Delsarte–Yudin bounds for 36 particles on the sphere S³ with the Riesz repulsion 1/√r

N = 36 classical particles lie on the unit sphere in ℝ⁴, and r is the chord between two. The energy E sums 1/√r over all 630 pairs, and E₀ is its minimum.

Bounds are rounded outwards (lower ones down, upper ones up). Gaps come from the printed bounds, and shares of the gap are rounded so that they add up.

With t = x·y = 1 − r²/2, a pair has f(t) = 1/(2 − 2t)^(1/4). The zonal polynomials of S³ are P₁ = t, P₂ = (4t² − 1)/3, P₃ = 2t³ − t, P₄ = (16t⁴ − 12t² + 1)/5, P₅ = (16t⁵ − 16t³ + 3t)/3, P₆ = (64t⁶ − 80t⁴ + 24t² − 1)/7, … By the addition theorem, each structure factor S_k = 1 + (1/18) Σ_pairs P_k(t) is a sum of squares. For h = Σ c_k P_k,
E = 648 c₀ − 18 h(1) + Σ_pairs (f − h) + 18 Σ_(k≥1) c_k S_k,
so E₀ ≥ 648 c₀ − 18 h(1) if h ≤ f and c₁, c₂, … ≥ 0.

Where should h touch f? The uniform moments are ⟨t^j⟩ = 0, 1/4, 0, 1/8, 0, 5/64, 0, … If S₁ to S_m vanished, a particle's 35 partners would have Σ t^j = 36⟨t^j⟩ − 1 = −1, 8, −1, 7/2, −1, 29/16, −1, … up to j = m. Rule m, the Gauss or Radau quadrature for these sums, puts w partners at each root t of a polynomial. As f's derivatives are nonnegative, its Hermite interpolant there is an h ≤ f. Each has c_k ≥ 0, and proves E₀ ≥ 18 Σ w f. The last column is the rule's own 1 + Σ w P_(m+1)(t), which no real configuration can make negative. All entries are calculated from the unrounded t and w.
m | polynomial | t (w) | f(t) | lower bound | S_(m+1)
1 | 35t + 1 | −1/35 (35) | 0.8350 | 526.0 | −11
2 | (t + 1)(34t − 7) | −1 (6.8), 7/34 (28.2) | 0.7071, 0.8908 | 538.6 | −11
3 | 31t² + 3t − 7 | −0.526 (16.77), 0.429 (18.23) | 0.7566, 0.9675 | 545.82 | −5.1
4 | (t + 1)(42t² − 8t − 7) | −1 (2.3), −0.324 (18.51), 0.514 (14.19) | 0.7071, 0.7839, 1.007 | 547.74 | −4.6
5 | 22t³ + 6t² − 9t − 1 | −0.742 (7.56), −0.107 (16.4), 0.575 (11.04) | 0.7320, 0.8199, 1.042 | 548.656 | −1.4
6 | (t + 1)(64t³ + 6t² − 24t − 1) | −1 (0.77), −0.641 (8.85), −0.041 (15.08), 0.589 (10.31) | 0.7071, 0.7430, 0.8324, 1.050 | 548.786 | 1.4
At m = 7, 24t⁴ + 40t³ − 3t² − 15t − 1 has a root outside (−1, 1). Rule 6 has S₈ = 5.8, S₉ = −1.1, S₁₀ = −0.60, S₁₁ = 0.66, S₁₂ = 1.6.

For an explicit h of degree 5, round the nodes to −0.7, −0.7, −0.1, −0.1, 0.6, 0.6 (doubled where h is tangent). Calculated unrounded and shown to 6 decimals, f's divided differences are
order 0: 0.736428, 0.736428, 0.821097, 0.821097, 1.057371, 1.057371
order 1: 0.108298, 0.141115, 0.186613, 0.337535, 0.660857
order 2: 0.054694, 0.07583, 0.215603, 0.461889
order 3: 0.035227, 0.107517, 0.351836
order 4: 0.055608, 0.187938
order 5: 0.101792
h = 0.736428 + 0.108298(t + 0.7) + 0.054694(t + 0.7)² + 0.035227(t + 0.7)²(t + 0.1) + 0.055608(t + 0.7)²(t + 0.1)² + 0.101792(t + 0.7)²(t + 0.1)²(t − 0.6)
= 0.840736 + 0.206949t + 0.114671t² + 0.105877t³ + 0.1574t⁴ + 0.101792t⁵
= 0.889079 + 0.291698 P₁ + 0.174541 P₂ + 0.103835 P₃ + 0.049188 P₄ + 0.019086 P₅.
Here f − h = (t + 0.7)²(t + 0.1)²(t − 0.6)² f⁽⁶⁾(ξ)/720 ≥ 0, h(1) = 1.52743 and E₀ ≥ 548.62.

Rule 6 violates S₉ ≥ 0. Linear programs go further, with h ≤ f proved in interval arithmetic.
degree | k > 6 held at S_k ≈ 0 | nearest shells t (w) with w ≥ 0.01, uncertified | lower bound | next S_k ≤ −0.002 (k ≤ 22) | seconds
9 | 9 | −0.621 (8.71), −0.035 (14.87), 0.589 (10.26) | 548.791 | S₁₀ = −1.7 | 0.06
10 | 9, 10 | −0.423 (4.79), −0.01 (13.54), 0.591 (10.12) | 548.803 | S₁₁ = −0.89 | 0.07
11 | 9, 10, 11 | −0.282 (5.28), 0.017 (11.69), 0.593 (10.03) | 548.809 | S₁₈ = −0.55 | 0.07
18 | 9, 10, 11, 18 | −0.267 (5.29), 0.019 (11.45), 0.593 (10.03) | 548.810 | – | 0.1

The best of 1000 numerical descents has, numerically, 9 kinds of site, with t from −0.986 to 0.678. Its verified energy gives 548.810 ≤ E₀ ≤ 548.919. Random positions average 566.56, so the correlation energy (the amount that the upper bound saves) is 17.64. Relative to the correlation energy, the gap is 130% at degree 1, 58% at 2, 18% at 3, 6.7% at 4, 1.5% at 5, 0.75% at 6, 0.73% at 9, 0.66% at 10, 0.62% at 11 and 0.62% at 18.

Of the remaining gap of 0.109, Σ (f − h) supplies 50.8% (all shares are uncertified, and from unrounded values). Here the trial's pairs are assigned to the relaxed optimum's nearest shell in t:
r | partners, relaxed | partners, trial | share of gap
0.903 | 10.0 | 10.11 | 41.5%
1.401 | 11.5 | 10.39 | 7.6%
1.592 | 5.29 | 6.06 | 0.1%
1.697 | 0.17 | 1.33 | under 0.1%
1.829 | 7.15 | 5.33 | 0.4%
1.970 | 0.62 | 1.61 | 1.1%
2.000 | 0.29 | 0.17 | 0.1%
The S_k supply 49.2%, with 13.0% from those that the next table leaves out. Forbidding P_k at degree 18 adds the last column to the relative gap. A 0 means zero within the solvers' tolerance.
k | c_k | relaxed S_k | trial S_k | share of gap | loss
1 | 0.293 | 0 | 5.7×10⁻⁹ | under 0.1% | 454%
2 | 0.178 | 0 | 0.00044 | 1.3% | 111%
4 | 0.0557 | 0 | 0.0080 | 7.4% | 15%
5 | 0.0229 | 0 | 0.027 | 10.3% | 5.2%
6 | 0.00583 | 0 | 0.085 | 8.2% | 0.46%
7 | 0 | 2.0 | 2.6 | 0% | 0
8 | 0 | 4.2 | 2.6 | 0% | 0
9 | 0.00101 | 0 | 0.54 | 9.0% | 0.063%

No slack term can exceed the gap, so a ground state has every r ≥ 0.46 (by interval bounds on the last f − h; the trial's least is 0.802) and S₁ ≤ 0.109/(18c₁) ≤ 0.021, or |Σx| ≤ 0.87.